# Decoupling the two spins with squares of Cholesky vectors: one C–H σ bond and one C–N σ bond of diaziridine with its C–H5 bond stretched to 1.25 Å

Diaziridine (CH₄N₂, SMILES C1NN1, with its heavy atoms numbered from the left), with its C–H5 bond stretched from 1.09 to 1.25 Å. Bond lengths in Å: C–N3 1.43. We keep 4 electrons in 4 delocalized RHF/def2-SVP orbitals, named by their main parts, and freeze the other 20. Filled in the mean field: 1 = σ(C–N3) + σ(C–H5), 2 = σ(C–N3) − σ(C–H5). Empty: 3 = σ*(C–H5), 4 = σ*(C–N3). The exchange integrals (pq|pq) listed below are rounded up, to keep the repulsion positive.

H = Σ h_pq E_pq + ½ Σ (pq|rs) (E_pq E_rs − δ_qr E_ps), where E_pq = a†_p↑ a_q↑ + a†_p↓ a_q↓. It is defined by these rounded integrals, in units of 5 millihartree, with h_pq = h_qp and (pq|rs) = (qp|rs) = (rs|pq). Any others are zero.
h11 = −457, h22 = −397, h33 = −271, h44 = −270, h12 = −1, h13 = −23, h14 = −23, h23 = 31, h24 = −1, h34 = −10
(11|11) = 132, (11|22) = 90, (11|33) = 87, (11|44) = 123, (22|22) = 114, (22|33) = 113, (22|44) = 88, (33|33) = 122, (33|44) = 85, (44|44) = 127
(12|12) = 18, (13|13) = 9, (14|14) = 27, (23|23) = 27, (24|24) = 11, (34|34) = 6
(11|12) = 15, (11|13) = 9, (11|14) = −1, (11|23) = −16, (11|24) = −7, (11|34) = 9, (22|12) = −14, (22|13) = 4, (22|14) = 10, (22|23) = −2, (22|24) = 5, (22|34) = −3, (33|12) = −17, (33|13) = 6, (33|14) = 16, (33|23) = 1, (33|24) = 6, (33|34) = −2, (44|12) = 16, (44|13) = 8, (44|14) = −2, (44|23) = −21, (44|24) = −2, (44|34) = 5
(12|13) = −2, (12|14) = −10, (12|23) = −6, (12|24) = −4, (12|34) = 2, (13|14) = 8, (13|23) = −11, (13|24) = 2, (13|34) = 3, (14|23) = −4, (14|24) = 11, (14|34) = −2, (23|24) = −4, (23|34) = −1, (24|34) = −5

Proved bounds are rounded outwards, and the gaps between them come from the printed numbers. Means, estimates and other approximate numbers below are rounded one at a time, so a list of them can miss its exact total in the last digit, and one that shows as zero may just be small. The bounds and gains that are used to compare choices come from unrounded coefficients, so a proof with rounded ones can differ from them. Choices that are combined are tuned again together, so their gains do not simply add.

The aim is to bound the lowest energy E of 4 electrons from below. Every level has a state with two electrons of each spin. One spin then has 6 states, against 36 for both together. So the plan is to pay for the repulsion between opposite spins with squares, and to solve what is left for each spin exactly.

## A trial state

H is small enough to diagonalize numerically, so we use the ground state and its energy to choose a short trial state, allowing up to seven configurations and 26 determinants in all. For an upper bound, mix these configurations, where |↑↓20⟩ means a†_1↑ a†_2↓ a†_3↑ a†_3↓ acting on the vacuum, and so on:
φ1 = |2200⟩
φ2 = |2020⟩
φ3 = |0202⟩
φ4 = |↑↓20⟩ − |↓↑20⟩
φ5 = |↑↓02⟩ − |↓↑02⟩
φ6 = |02↑↓⟩ − |02↓↑⟩
φ7 = |2002⟩
The determinant |2200⟩ has the energy −2·457 − 2·397 + 132 + 114 + 4·90 − 2·18 = −1138. By the Slater–Condon rules, the lower triangle of ⟨φi|H + 1138|φj⟩ is
φ1: 0
φ2: 27, 266
φ3: 27, 0, 375
φ4: 22, −18, 0, 672
φ5: −22, 0, 12, 12, 726
φ6: 16, 0, −14, 16, 4, 744
φ7: 11, 6, 18, 0, 70, 0, 381
Take ψ = 100 φ1 − 10 φ2 − 7 φ3 − 3 φ4 + 3 φ5 − 2 φ6 − 3 φ7. Then ⟨ψ|H + 1138|ψ⟩ = −69430 and ⟨ψ|ψ⟩ = 10202, so E ≤ −1138 − 69430/10202 ≤ −1144.80.

## The repulsion between the spins

For one spin, let δn1 be the occupation of orbital 1 less its value in φ1, let T12 = a†_1 a_2 + a†_2 a_1, and so on, and let X_pq be δn_p for p = q and T_pq for p < q. Then
H = −426 + H↑ + H↓ + C, with C = Σ (pq|rs) X_pq↑ X_rs↓.
Here H↑ has all the terms that act only on up electrons, along with the mean field of the down electrons in φ1, and likewise H↓. Eliminate δn4, since the δn add up to zero, and factorize C by Cholesky's method, each time taking the largest remaining diagonal element among the T that excite φ1. With the vectors rounded, and their weights lowered to keep the rest positive,
C = 26.8 L1↑ L1↓ + 26.2 L2↑ L2↓ + 6.2 L3↑ L3↓ + 2.2 L4↑ L4↓ + C′
L1 = T14 + 0.04 δn1 + 0.44 δn2 + 0.67 δn3 − 0.37 T12 + 0.3 T13 − 0.15 T23 + 0.41 T24 − 0.07 T34
L2 = T23 + 0.2 δn1 + 0.79 δn2 + 0.94 δn3 − 0.28 T12 − 0.37 T13 − 0.09 T24 − 0.05 T34
L3 = T24 − 0.79 δn1 + 0.64 δn2 + 0.45 δn3 − 0.09 T12 − 0.35 T13 − 0.69 T34
L4 = T13 + 0.4 δn1 + 0.67 δn2 + 1.21 δn3 − 0.86 T12 − 0.02 T14 − 0.04 T23 + 0.71 T34
Exact elimination shows that the matrix of C′ is positive too, so C′ is a sum of more such terms.

## The plain squares

The square (L↑ + L↓)² shows that L↑ L↓ ≥ −½ L↑² − ½ L↓². Using this for every term cancels the repulsion within each spin too, and leaves each spin the one-electron operator
F = −393 − 106 δn1 − 74 δn2 + 47 δn3 + 66.5 δn4 + 0.5 T12 − 0.5 T13 − 3 T14 − T23 − T24 − 1.5 T34
Its lowest eigenvalue, rounded down and checked in exact arithmetic, gives Onsager's bound, E ≥ −426 − 2·393.07 = −1212.14, which is about 67.34 below the upper bound. In φ1, each T_ia from a filled to an empty orbital has ⟨T_ia²⟩ = 1, so these squares have the mean Σ (ia|ia) = 9 + 27 + 27 + 11 = 74.

## Squares that nearly vanish

Let A be the anti-Hermitian partner of L, with a†_i a_a − a†_a a_i in place of each such T_ia, and no other terms. Then L + A annihilates φ1. For any w > 0 and any y,
w |L↑ + y A↑ + L↓/4w|² = ½ L↑ L↓ + w |L↑ + y A↑|² + L↓²/16w,
where |B|² = B†B, and the same square with the spins exchanged pays for the other half. The plain square has w = ¼ and y = 0. With y near 1, a larger w lowers φ1 less, but lowers the state that L excites more. Suppose that L has the weight K, and that the state excited by its first T lies Δ above φ1 in F. If nothing else mattered, the best values would be w = √(Δ² + K²)/4K and y = Δ/√(Δ² + K²), and would raise the bound by K + Δ − √(Δ² + K²).

That estimate takes each vector alone, and ignores all other states and terms. The last column is what each really adds to those above it, with every w and y tuned (computed, not proved).

| vector | K | Δ | estimated w | estimated gain | computed gain |
| --- | --- | --- | --- | --- | --- |
| L1 | 26.8 | 172.5 | 1.6 | 24.73 | 30.03 |
| L2 | 26.2 | 121 | 1.2 | 23.40 | 24.68 |
| L3 | 6.2 | 140.5 | 5.7 | 6.06 | 5.91 |
| L4 | 2.2 | 153 | 17.4 | 2.18 | 2.00 |

Treat L1, L2, L3 and L4, and keep the plain squares for the rest. Each spin is then left with the matrix F − Σ K (w |L + y A|² + L²/16w − ½ L²). Rounding can spoil the best w and y, so for a proof we tune them three times, with different safety margins, and keep the best rounded set.
Tuning gives (w, y) = (1.08, 0.9) for L1, (w, y) = (0.8, 0.94) for L2, (w, y) = (1.26, 1.05) for L3 and (w, y) = (1.46, 1.01) for L4. With one spin's occupations written in a row, the diagonal elements of its matrix are then about
1100: −361.5, 1010: −340.7, 0110: −298.2, 1001: −315.7, 0101: −314.2, 0011: −344.0
Its lowest eigenvector has a weight of about 0.98 on the mean field, and its lowest eigenvalue is at least −361.77. So E ≥ −426 − 2·361.77 = −1149.54.

The lower bound is at most 4.74 below the upper bound. Evaluating each nonnegative part in ψ shows where that slack lies.

| part | slack |
| --- | --- |
| the squares for L1 | 0.87 |
| the squares for L2 | 0.67 |
| the squares for L3 | 0.67 |
| the squares for L4 | 0.34 |
| the plain squares for the rest of C | 0.93 |
| each spin's matrix, above its lowest eigenvalue | 1.26 |

We also tried measuring each X in the squares from a new centre, found by a numerical search. A proof with the new centres raises the bound by only about 0.40, so keep the simpler one.

## Result

So −1149.54 ≤ E ≤ −1144.80 is proved for this Hamiltonian. The window is 4.74 wide (about 24 millihartree), against the 6.8 by which the upper bound lies below the mean-field determinant. Diagonalizing in floating point gives E ≈ −1145.40, which isn't part of the proof.

# The same method for one N=O bond and two lone pairs of nitroxyl with its O–N–H angle at 95°

Nitroxyl (HNO, SMILES N=O), with its O–N–H angle set to 95°. It lies in the xy plane. Bond lengths in Å: N–O 1.20. We keep 8 electrons in 6 localized RHF/6-31G orbitals, and freeze the other 8. Filled in the mean field: 1 = σ(N–O), 2 = sp(O), 3 = πz(N–O), 4 = p(O). Empty: 5 = πz*(N–O), 6 = σ*(N–O). The exchange integrals (pq|pq) listed below are rounded up, to keep the repulsion positive.

H = Σ h_pq E_pq + ½ Σ (pq|rs) (E_pq E_rs − δ_qr E_ps), where E_pq = a†_p↑ a_q↑ + a†_p↓ a_q↓. It is defined by these rounded integrals, in millihartree, with h_pq = h_qp and (pq|rs) = (qp|rs) = (rs|pq). Any others are zero.
h11 = −5793, h22 = −5417, h33 = −4502, h44 = −5153, h55 = −4102, h66 = −4151, h12 = −379, h16 = 744, h24 = −6, h26 = 92, h35 = 822, h46 = −10
(11|11) = 906, (11|22) = 572, (11|33) = 623, (11|44) = 659, (11|55) = 624, (11|66) = 795, (22|22) = 875, (22|33) = 557, (22|44) = 759, (22|55) = 533, (22|66) = 570, (33|33) = 561, (33|44) = 564, (33|55) = 568, (33|66) = 591, (44|44) = 814, (44|55) = 537, (44|66) = 617, (55|55) = 613, (55|66) = 620, (66|66) = 760
(12|12) = 23, (13|13) = 61, (14|14) = 52, (15|15) = 27, (16|16) = 204, (23|23) = 68, (24|24) = 131, (25|25) = 66, (26|26) = 51, (34|34) = 24, (35|35) = 194, (36|36) = 29, (45|45) = 19, (46|46) = 33, (56|56) = 40
(11|12) = 30, (11|14) = −1, (11|16) = −46, (11|24) = 1, (11|26) = −79, (11|35) = −36, (11|46) = 2, (22|12) = −7, (22|14) = 3, (22|16) = −166, (22|24) = 4, (22|26) = 67, (22|35) = −214, (33|12) = 19, (33|16) = −41, (33|24) = 1, (33|26) = −33, (33|35) = −50, (33|46) = 1, (44|12) = 37, (44|14) = −2, (44|16) = −174, (44|24) = −4, (44|26) = −6, (44|35) = −180, (44|46) = 4, (55|12) = 8, (55|16) = 5, (55|24) = 1, (55|26) = −39, (55|35) = 9, (66|12) = 12, (66|14) = −1, (66|16) = −19, (66|26) = −59, (66|35) = −14, (66|46) = 2
(12|16) = −33, (12|24) = 2, (12|26) = −22, (12|35) = −23, (13|15) = −4, (13|23) = 30, (13|25) = −34, (13|36) = −4, (13|45) = 1, (13|56) = 44, (14|24) = 49, (14|46) = −36, (15|23) = −19, (15|25) = 12, (15|36) = 27, (15|56) = 2, (16|26) = −21, (16|35) = 154, (16|46) = −2, (23|25) = −65, (23|34) = −1, (23|36) = −15, (23|45) = 1, (23|56) = 15, (24|26) = −1, (24|35) = 1, (24|46) = −29, (25|36) = 9, (25|45) = −1, (25|56) = −21, (26|35) = −29, (34|45) = −20, (35|46) = −1, (36|56) = 1, (45|56) = 1

The aim is to bound the lowest energy E of 8 electrons from below. Every level has a state with four electrons of each spin. One spin then has 15 states, against 225 for both together.

## A trial state

H is small enough to diagonalize numerically, so we use the ground state and its energy to choose a short trial state, allowing up to seven configurations and 26 determinants in all. For an upper bound, mix these configurations, where |↑2↓2↑↓⟩ means a†_1↑ a†_2↑ a†_2↓ a†_3↓ a†_4↑ a†_4↓ a†_5↑ a†_6↓ acting on the vacuum, and so on:
φ1 = |222200⟩
φ2 = |220220⟩
φ3 = |↑2↑2↓↓⟩ − 2|↑2↓2↑↓⟩ + |↑2↓2↓↑⟩ + |↓2↑2↑↓⟩ − 2|↓2↑2↓↑⟩ + |↓2↓2↑↑⟩
φ4 = |022202⟩
φ5 = |2↑↑2↓↓⟩ − |2↑↓2↑↓⟩ − |2↓↑2↓↑⟩ + |2↓↓2↑↑⟩
φ6 = |020222⟩
φ7 = |202220⟩
The determinant |222200⟩ has the energy −2·5793 − 2·5417 − 2·4502 − 2·5153 + 906 + 875 + 561 + 814 + 4·572 + 4·623 + 4·659 + 4·557 + 4·759 + 4·564 − 2·23 − 2·61 − 2·52 − 2·68 − 2·131 − 2·24 = −24356. By the Slater–Condon rules, the lower triangle of ⟨φi|H + 24356|φj⟩ is
φ1: 0
φ2: 194, 734
φ3: 924, 660, 24330
φ4: 204, 0, 660, 2880
φ5: −134, −146, 1680, 0, 7146
φ6: 0, 204, 924, 194, 0, 3636
φ7: 66, 68, 0, 0, −48, 0, 1696
Take ψ = 100 φ1 − 21 φ2 − 3 φ3 − 6 φ4 + 2 φ5 + 2 φ6 − 3 φ7. Then ⟨ψ|H + 24356|ψ⟩ = −927176 and ⟨ψ|ψ⟩ = 10614, so E ≤ −24356 − 927176/10614 ≤ −24443.3.

## The repulsion between the spins

For one spin, let δn1 be the occupation of orbital 1 less its value in φ1, let T12 = a†_1 a_2 + a†_2 a_1, and so on, and let X_pq be δn_p for p = q and T_pq for p < q. Then
H = −10624 + H↑ + H↓ + C, with C = Σ (pq|rs) X_pq↑ X_rs↓.
Eliminate δn6, since the δn add up to zero, and factorize C by Cholesky's method, each time taking the largest remaining diagonal element among the T that excite φ1. Stop at a limit of seven vectors. With the vectors rounded, and their weights lowered to keep the rest positive,
C = 202 L1↑ L1↓ + 79 L2↑ L2↓ + 65 L3↑ L3↓ + 46 L4↑ L4↓ + 32 L5↑ L5↓ + 27 L6↑ L6↓ + 18 L7↑ L7↓ + C′
L1 = T16 − 0.13 δn1 − 0.72 δn2 − 0.11 δn3 − 0.76 δn4 + 0.12 δn5 − 0.16 T12 − 0.1 T26 + 0.75 T35 − 0.01 T46
L2 = T35 − 0.03 δn1 − 1.13 δn2 − 0.24 δn3 − 0.63 δn4 + 0.06 δn5 + 0.02 T12 + 0.03 T16 + 0.01 T24 − 0.17 T26 + 0.01 T46
L3 = T25 − 0.52 T13 + 0.18 T15 − 0.98 T23 + 0.14 T36 − 0.02 T45 − 0.32 T56
L4 = T26 − 0.49 δn1 + 2.06 δn2 + 0.44 δn3 + 0.63 δn4 + 0.5 δn5 − 0.53 T12 − 0.01 T16 − 0.02 T24 − 0.01 T35
L5 = T46 − 0.01 δn1 − 0.08 δn2 − 0.03 δn3 + 0.03 δn4 − 0.05 δn5 − 0.01 T12 − 1.09 T14 − 0.88 T24 − 0.01 T35
L6 = T36 + 0.03 T13 + 0.91 T15 − 0.22 T23 + 0.01 T45 + 0.14 T56
L7 = T45 + 0.02 T13 − 0.01 T23 + 0.02 T25 − 1.05 T34 + 0.03 T56
Exact elimination shows that the matrix of C′ is positive too, so C′ is a sum of more such terms.

## The plain squares

The square (L↑ + L↓)² shows that L↑ L↓ ≥ −½ L↑² − ½ L↓². Using this for every term cancels the repulsion within each spin too, and leaves each spin the one-electron operator
F = −7177.5 − 909.5 δn1 − 498 δn2 − 360.5 δn3 − 97.5 δn4 − 57.5 δn5 + 436.5 δn6 − 267.5 T12 + 1.5 T14 − 47.5 T16 − T24 + 35 T26 − 73.5 T35 + T46
Its lowest eigenvalue, rounded down and checked in exact arithmetic, gives Onsager's bound, E ≥ −10624 − 2·7198.3 = −25020.6, which is about 577.3 below the upper bound. In φ1, each T_ia from a filled to an empty orbital has ⟨T_ia²⟩ = 1, so these squares have the mean Σ (ia|ia) = 27 + 204 + 66 + 51 + 194 + 29 + 19 + 33 = 623.

## Squares that nearly vanish

The last column is what each really adds to those above it, with every w and y tuned (computed, not proved).

| vector | K | Δ | estimated w | estimated gain | computed gain |
| --- | --- | --- | --- | --- | --- |
| L1 | 202 | 1346 | 1.7 | 186.9 | 186.0 |
| L2 | 79 | 303 | 1.0 | 68.9 | 26.7 |
| L3 | 65 | 440.5 | 1.7 | 60.2 | 22.4 |
| L4 | 46 | 934.5 | 5.1 | 44.9 | 47.3 |
| L5 | 32 | 534 | 4.2 | 31.0 | 0.7 |
| L6 | 27 | 797 | 7.4 | 26.5 | 24.0 |
| L7 | 18 | 40 | 0.6 | 14.1 | 10.0 |

Treat L1, L2, L3, L4, L6 and L7, and keep the plain squares for the rest.
Tuning gives (w, y) = (0.36, 0.97) for L1, (w, y) = (0.26, 0.75) for L2, (w, y) = (0.33, 1.14) for L3, (w, y) = (1.09, 1.06) for L4, (w, y) = (1.67, 1.01) for L6 and (w, y) = (0.32, −0.9) for L7. With one spin's occupations written in a row, the lowest diagonal elements of its matrix are then about
111100: −7006, 111010: −7039, 110110: −6956, 101110: −6826, 111001: −6573, 110011: −6690, 101011: −6643, 100111: −6684
Its lowest eigenvector has a weight of about 0.74 on the mean field, and its lowest eigenvalue is at least −7040.7. So E ≥ −10624 − 2·7040.7 = −24705.4.

The lower bound is at most 262.1 below the upper bound.

| part | slack |
| --- | --- |
| the squares for L1 | 42.1 |
| the squares for L2 | 15.9 |
| the squares for L3 | 26.5 |
| the squares for L4 | 7.6 |
| the squares for L6 | 2.3 |
| the squares for L7 | 47.3 |
| the plain squares for the rest of C | 46.2 |
| each spin's matrix, above its lowest eigenvalue | 74.1 |
| rounding of the total and of the rows above | 0.1 |

## Recentring

Each spin can now move away from the mean field without paying for the repulsion between the two spins' displacements. To make it pay, measure each X from a new centre x. Then
C = Σ (pq|rs) [(X↑ − x)_pq (X↓ − x)_rs + x_pq (X↑ + X↓ − x)_rs].
Treat the first term as before, with the same A, and give each spin its own linear term and half of the constant. The best centres are the means of the X in the lowest state, or mixture of states, that results.

In the present eigenvector, the largest means are about −0.25 for δn3, 0.25 for δn5 and 0.79 for T35. With every vector treated, and the centres tuned to suit, going back to the plain square would lose about 20.2 for L5 (computed, not proved). So treat L5 too. For that choice, a numerical search leads to the centres −0.01 for δn1, −0.01 for δn2, −0.1 for δn3, −0.19 for δn4, 0.3 for δn5, 0.01 for δn6, 0.01 for T12, −0.01 for T14, −0.03 for T16, 0.01 for T24, 0.01 for T26 and −0.12 for T35.
Tuning gives (w, y) = (0.45, 0.79) for L1, (w, y) = (0.35, 0.68) for L2, (w, y) = (0.57, 0.8) for L3, (w, y) = (0.92, 0.96) for L4, (w, y) = (0.47, 0.97) for L5, (w, y) = (1.55, 1.09) for L6 and (w, y) = (0.29, 0.52) for L7. With one spin's occupations written in a row, the lowest diagonal elements of its matrix are then about
111100: −6972, 111010: −6973, 110110: −6955, 101110: −6766, 111001: −6556, 110101: −6550, 110011: −6704, 100111: −6590
Its lowest eigenvector has a weight of about 0.98 on the mean field, and its lowest eigenvalue is at least −6974.4. So E ≥ −10624 − 2·6974.4 = −24572.8.

The lower bound is at most 129.5 below the upper bound.

| part | slack |
| --- | --- |
| the squares for L1 | 30.4 |
| the squares for L2 | 10.5 |
| the squares for L3 | 19.3 |
| the squares for L4 | 8.1 |
| the squares for L5 | 8.8 |
| the squares for L6 | 2.3 |
| the squares for L7 | 10.6 |
| the plain squares for the rest of C | 26.8 |
| each spin's matrix, above its lowest eigenvalue | 12.6 |
| rounding of the total and of the rows above | 0.1 |

## Result

So −24572.8 ≤ E ≤ −24443.3 is proved for this Hamiltonian. The window is 129.5 millihartree wide, against the 87.3 by which the upper bound lies below the mean-field determinant. Diagonalizing in floating point gives E ≈ −24448.5, which isn't part of the proof.